Lattice gas on the breathing kagome lattice, with a hard core, V₄ and V₄′

The infinite breathing kagome lattice has sites (0,0), (2,0), (0,2), repeated with periods (5,0) and (0,5), with metric R² = x² + xy + y². Each site has an occupation n = 0 or 1, and H = Σ V nᵢnⱼ, counting each pair once, with couplings labelled by symmetry class. No two particles may form a pair of class 1, 2 or 3.

class | R² | example | pairs per site
1 | 4 | (0,0) to (2,0) | 1
2 | 9 | (−3,0) to (0,0) | 1
3 | 19 | (−3,0) to (0,2) | 2
4 | 25 | (0,0) to (5,0) | 2
4′ | 25 | (0,2) to (5,2) | 1

Bound the least energy per site E₀ at each density θ from 0 to close packing, for (V₄, V₄′) = (10, 11), (3, 1) and (4, −1).

With spatial averages θ = ⟨n⟩ and P = ⟨nᵢnⱼ⟩, the energy per site is E = 2V₄P₄ + V₄′P₄′. An inequality that holds in every state of a small cluster can be averaged over all the cluster's symmetry images. That makes it a linear constraint on these moments in any configuration, periodic or not. Below, a, b, c, … are the values on a cluster's sites, in order, and brackets give the classes of their pairs. Coexisting domains of two structures attain the chord between their points (θ, E). Kanamori's method proves a chord to be E₀ by writing E minus the chord as a sum of nonnegative terms.

For (10, 11), E = 20P₄ + 11P₄′. A search of periodic cells suggests these structures, with moments (θ, P₄, P₄′):
I: the empty lattice; (0, 0, 0); E = 0
II: particles only where x − y ≡ 2, 13 mod 20 (12-site cell); (1/6, 0, 0); E = 0
III: particles only where 3x + y ≡ 1, 2 mod 15 (9-site cell); (2/9, 1/18, 1/9); E = 7/3
IV: particles only where y ≡ 2 mod 5 (3-site cell); (1/3, 1/3, 1/3); E = 31/3

Chord I–II is exact, as E = 20P₄ + 11P₄′ ≥ 0.
On the 6-site cluster a (2,0), b (5,0), c (0,2), d (5,2), e (0,5), f (2,5) [ab, ac, ad, ae, bc, bd, bf, ce, cf, de, df, ef excluded; af, be, cd in class 4′], the integer N = a+b+c+d+e+f has ⟨N⟩ = 6θ and ⟨N²⟩ = 6θ + 6P₄′, so (N−1)(N−2) ≥ 0 gives L₁ = 1 − 6θ + 3P₄′ ≥ 0.
On the 8-site cluster a (5,−3), b (0,0), c (2,0), d (5,0), e (0,2), f (5,2), g (0,5), k (2,5), add these lines, whose means follow the arrows:
  k − (a + b + c + d + e + f + g) → −6θ
  ae + af + bd + bg → 4P₄
  dg + ef − ck → P₄′
  bf − bk → 0, in a further class 5, with R² = 39
  ag − ak → 0, in a further class 6, with R² = 49
Over 22 allowed states the least sum is −1, so L₂ = 1 − 6θ + 4P₄ + P₄′ ≥ 0.
Chord II–III is exact, as E − (42θ − 7) = 2L₁ + 5L₂ ≥ 0.
On a (0,−3), b (−3,0), c (0,0), d (2,0), e (0,2) [ab, ac, ad, bc, be, cd, ce, de excluded; ae, bd in 4], N = a+b+c+d+e has ⟨N⟩ = 5θ and ⟨N²⟩ = 5θ + 4P₄, so (N−1)(N−2) ≥ 0 gives L₃ = 1 − 5θ + 2P₄ ≥ 0.
Chord III–IV is exact, as E − (72θ − 41/3) = (11/3)L₁ + 10L₃ ≥ 0.
On (0,2), (5,2) [in class 4′], L₄ = ⟨a(1−b)⟩ = θ − P₄′ ≥ 0.
Also 1/3 − θ = (1/3)L₁ + L₄, so IV is close-packed.

So at chemical potential μ the ground state has θ = 1/6 for 0 < μ < 42 and θ = 2/9 for 42 < μ < 72. A linear program at fixed θ also bounds E₀, starting from the range that the one-site moment leaves each term alone (Fréchet's inequalities). The table gives its bound at the θ of II, III and IV as larger clusters are admitted, and the worst gap there, relative to |E| = 31/3 of IV.

θ | 1/6 | 2/9 | 1/3 | gap
each term alone (Fréchet) | 0 | 0 | 0 | 100%
plus L on ≤ 5 sites | 0 | 10/9 | 20/3 | 35%
plus L on ≤ 6 sites | 0 | 7/3 | 31/3 | 0
plus L on ≤ 8 sites | 0 | 7/3 | 31/3 | 0

For (3, 1), E = 6P₄ + P₄′. The candidates are:
I: θ = 0, E = 0
II: θ = 1/6, E = 0
V: particles only at (7,−5), (0,0), (7,0), (7,5), (0,7), with periods (15,0), (0,15) (27-site cell); (5/27, 0, 1/9); E = 1/9
III: θ = 2/9, E = 4/9
IV: θ = 1/3, E = 7/3

Chord I–II is exact, as E = 6P₄ + P₄′ ≥ 0.
Chord II–V is exact, as E − (6θ − 1) = L₂ + 2P₄ ≥ 0.
On a (5,−3), b (−3,0), c (0,0), d (2,0), e (5,0), f (7,0), g (0,2), k (−5,5), l (−3,5), m (0,5), o (2,5), p (5,5), r (0,7), add:
  −(a + b + c + d + k + l + r) − 2g → −9θ
  ag + bd + cm + dl + gr + km → 6P₄
  −do − 2em → −3P₄′
  dk + kr − 2fm → 0, in class 5
  ab + bm − (am + dp) → 0, in class 6
Over 152 allowed states the least sum is −2, so L₅ = 2 − 9θ + 6P₄ − 3P₄′ ≥ 0.
Chord V–III is exact, as E − (9θ − 14/9) = (4/3)L₂ + (1/9)L₅ ≥ 0.
Chord III–IV is exact, as E − (17θ − 10/3) = (1/3)L₁ + 3L₃ ≥ 0.
So θ = 1/6 for 0 < μ < 6, θ = 5/27 for 6 < μ < 9 and θ = 2/9 for 9 < μ < 17. At θ = 1/3 the linear program's bound, with Fréchet's inequalities always kept, drops from 7/3 to 2 without L₁. No other single L matters there.

For (4, −1), E = 8P₄ − P₄′. The candidates are:
I: θ = 0, E = 0
VI: particles only where y ≡ 2 mod 10 (6-site cell); (1/6, 0, 1/6); E = −1/6
V: θ = 5/27, E = −1/9
III: θ = 2/9, E = 1/3
IV: θ = 1/3, E = 7/3

Chord I–VI is exact, as E + θ = L₄ + 8P₄ ≥ 0.
Chord VI–V is exact, as E − (3θ − 2/3) = (1/3)L₅ + 6P₄ ≥ 0.
Chord V–III is exact, as E − (12θ − 7/3) = L₂ + (2/3)L₅ ≥ 0.
Chord III–IV is exact, as E − (18θ − 11/3) = 3L₃ + (1/3)L₅ ≥ 0.
So θ = 1/6 for −1 < μ < 3, θ = 5/27 for 3 < μ < 12 and θ = 2/9 for 12 < μ < 18.

The searches whose results were kept took 0.1 s, with candidate clusters and inequalities already listed.